A strict-correlation bound on the ground state of six electrons hopping on 8 sites of a diamond lattice

A finite lattice model has six spin-½ electrons, at most two per site. With coordinates in units of 1/√3, the sites are A (0,2,0), B (1,1,1), C (3,3,1), D (0,0,2), E (4,0,2), F (2,2,2), G (3,1,3), H (1,3,3). The Coulomb pair energy 120/r is rounded to w = 120, 73, 63, 52, 48, 42 at squared distances r² = 1, 8/3, 11/3, 16/3, 19/3, 8. A pair on one site has w = 240. With n_i counting the particles on site i, the Hamiltonian is Ĥ = T + W, where W is the total repulsion and T hops with amplitude −t = −20 along the bonds AB, BD, BF, CF, EG, FG, FH. E₀ is its lowest eigenvalue.

Bounds are rounded outwards (lower ones down, upper ones up). Gaps come from the printed numbers.

The pair energies are
    A   B   C   D   E   F   G   H
A 240 120  63  73  42  73  48  63
B     240  73 120  63 120  73  73
C         240  48  63 120  73  73
D             240  52  73  63  63
E                 240  73 120  48
F                     240 120 120
G                         240  73
H                             240

Upper bounds. Without hopping, the best configuration (list of occupied sites) is ACDEGH, with repulsion 965, so E₀ ≤ 965. A trial vector from diagonalizing 3136 states of least |S_z| gives E₀ ≤ 933.33, with ⟨n⟩ = A 0.97, B 0.07, C 0.98, D 0.96, E 1.07, F 0.08, G 0.89, H 0.98. Gaps are relative to the 31.67 that hopping gains.

Lower bounds. For any potential u, Ĥ = (T + Σ u_i n_i) + (W − Σ u_i n_i). The first part describes free fermions, and is at least the sum of its lowest filled levels, which are rounded down here. The second is classical, and is at least its minimum over the 784 configurations.
1. Take u = 0. The filled levels sum to −2·44.44 − 2·24.80 − 2·14.53 = −167.54. The classical minimum is 965, at ACDEGH. So E₀ ≥ 797.46 (gap 429%).
2. Take the mean field of the trial occupations, Σ_{j≠i} w_ij ⟨n_j⟩ + 120⟨n_i⟩, rounded and shifted: u = (0, 113, 31, 9, 33, 167, 88, 30). The filled levels sum to −2·4.68 + 2·6.56 + 2·23.83 = 51.42. The classical minimum is 1068 − 295 = 773, at ABCEGH. So E₀ ≥ 824.42 (gap 344%).
3. Maximize over u, which is Kohn–Sham theory with the strictly correlated functional, and round: u = (0, 98, 0, 0, 15, 108, 26, 0). The filled levels sum to −2·9.77 − 2·6.80 − 2·0.21 = −33.56. The classical minimum is 1037 − 113 = 924, at ABCDEH (tied with ACDEFH and ACDEGH). So E₀ ≥ 890.44 (gap 135%).

Before u is rounded, mixtures of the free ground states and of the classical minima share one density, A 1.00, B 0.14, C 1.00, D 1.00, E 1.00, F 0.15, G 0.70, H 1.00 (uncertified; rounding makes them total 5.99). The gap of 42.89 has two sources: the trial vector lies 29.13 above step 3's sum of levels and 13.76 above its classical minimum. Eight of the vector's likeliest configurations are
configuration | repulsion W | Σu | W − Σu above its minimum | probability
ACDEGH | 965 | 41 | 0 | 0.749
ACDEEH | 1033 | 30 | 79 | 0.083
ACDEFH | 1047 | 123 | 0 | 0.035
ABCEGH | 1068 | 139 | 5 | 0.030
BCDEGH | 1078 | 139 | 15 | 0.025
ACDGGH | 1137 | 52 | 161 | 0.018
ADEFGH | 1104 | 149 | 31 | 0.017
ACDEFG | 1104 | 149 | 31 | 0.017

Changing the hopping, with u optimized anew and each gap relative to that hopping's gain:
t | E₀ ≥, with u = 0 | E₀ ≥, best u | E₀ ≤ | gap
2 | 948.2 | 960.545 | 964.656 | 1195%
8 | 897.9 | 942.30 | 959.59 | 320%
20 | 797.4 | 890.44 | 933.33 | 135%
80 | 294.9 | 491.22 | 603.05 | 31%
200 | −710.1 | −468.91 | −334.51 | 10%